Saturation field of competing exchange on a four-coordinated hexagonal net, J = (0.5, 0.6, −1)

Spins 1/2 sit on an infinite four-coordinated hexagonal net. Its 3D cell has six sites (A1 to A6), and A1(1,1,0) is A1 shifted by (1,1,0) cells. Each cell's twelve bonds form three symmetry classes:
class 1, J₁ = 0.5: A1–A6, A2–A3, A4–A5 (making dimers)
class 2, J₂ = 0.6: A1–A1(1,1,0), A2–A2(1,1,0), A3–A3(0,1,0), A4–A4(0,1,0), A5–A5(1,0,0), A6–A6(1,0,0) (making chains)
class 3, J₃ = −1: A1–A2, A3–A4, A5–A6(0,0,1) (making dimers)
H = Σ J Sᵢ·Sⱼ − h Σ Sᶻᵢ counts each bond once, with ħ = 1. Bound h*, the least h at which the fully polarized state is a ground state.

Bounds are rounded outwards (lower ones down, upper ones up), and a tiny safety margin can shift even round values. Gaps come from the printed bounds.

Let p₁, p₂, p₃ average the singlet projector Π = 1/4 − S·S by class, and n average ν = 1/2 − Sᶻ. A cell's energy exceeds the polarized state's by −1.5 p₁ − 3.6 p₂ + 3p₃ + 6hn. Since 0 ≤ Πᵢⱼ ≤ νᵢ + νⱼ, and the antiferromagnetic couplings sum to 1.7 at A1, h* ≤ 1.7.

Give a magnon, or one flipped spin, the amplitudes u = −5, −6, 6, 5, −1, 1 on A1, A2, A3, A4, A5, A6, changing sign with each step along the second or third axis. A bond's Π is then (Δu)²/2, and by class Σ(Δu)² is 2 × 6² + 12² = 216, 2 × 10² + 2 × 12² = 488 and 2 × 1² = 2. So h* ≥ (0.5 × 216 + 0.6 × 488 − 2)/(2 × 124) = 997/620 > 1.608.

A search for compact bound states of two, three or four magnons found none that beats one magnon.

Spread the coefficients of −1.5 p₁ − 3.6 p₂ + 3p₃ + 6hn over a cluster to make an operator W, perhaps with added terms whose weights cancel over equivalent places. If W ≥ 0, then summing its symmetry copies shows that no state lies below the polarized one, so h* ≤ h. Here are four of 38 clusters tried with tuned weights, each the best trade-off of bound and simplicity in its size range, except IV, picked as a weaker contrast:
I, a class-2 bond with two of its six neighbours and two further sites: A1, A1(1,1,0), A6, A6(1,1,0), A5(0,0,−1), A5(1,1,−1)
II, a 9-site ring: A1, A2, A3, A3(0,1,0), A2(0,1,0), A1(0,1,0), A1(−1,0,0), A6(−1,0,0), A6
III, a 9-site ring with three of its 17 neighbours: A1, A2, A3, A3(0,1,0), A2(0,1,0), A1(0,1,0), A1(−1,0,0), A6(−1,0,0), A6, A2(−1,0,0), A2(1,1,0), A6(0,1,0)
IV, an octagon with four of its 16 neighbours: A1, A6, A6(1,0,0), A1(1,0,0), A1(0,−1,0), A6(0,−1,0), A6(−1,−1,0), A1(−1,−1,0), A2, A2(0,−1,0), A5(0,0,−1), A5(0,−1,−1)
The table has the best h at which a search by Newton's method certified each, to 0.001, with the number of free weights in brackets.
cluster | sites | equal weights | tuned weights | added pair terms | added three-site terms | gap relative to 1.608 | seconds
I | 6 | 4.009 | 1.701 (2) | none free | none free | 5.8% | 1
II | 9 | 2.168 | 1.645 (14) | 1.645 (54) | not run | 2.3% | 0.7
III | 12 | 1.889 | 1.645 (21) | not run | not run | 2.3% | 3
IV | 12 | 2.311 | 1.701 (3) | 1.609 (11) | not run | 0.062% | 4

At h = 1.71, number the sites of I from 1 to 6 and share out these weights evenly:
Π, class 1, total −1.5: −1.5 over 1–3, 2–4
Π, class 2, total −3.6: −3.6 over 1–2
Π, class 3, total 3: 3 over 3–5, 4–6
ν, total 10.26: 8.76 over 1, 2; 1.5 over 3, 4; 0 over 5, 6
With 1 to 6 flipped spins, W's lowest levels are 0.0096, 0.14, 0.32, 0.56, 1.9, 10. Interval Cholesky factorization proves W ≥ 0.0096 outside the polarized state, where it vanishes, so h* ≤ 1.71. The table's 1.701 comes from a separate certificate at that h, with the weights tuned to seven decimals.

The best upper bound is the table's entry for IV with added pair terms, whose certificate isn't printed. So 1.608 ≤ h* ≤ 1.609. The two sides are only 0.001 apart.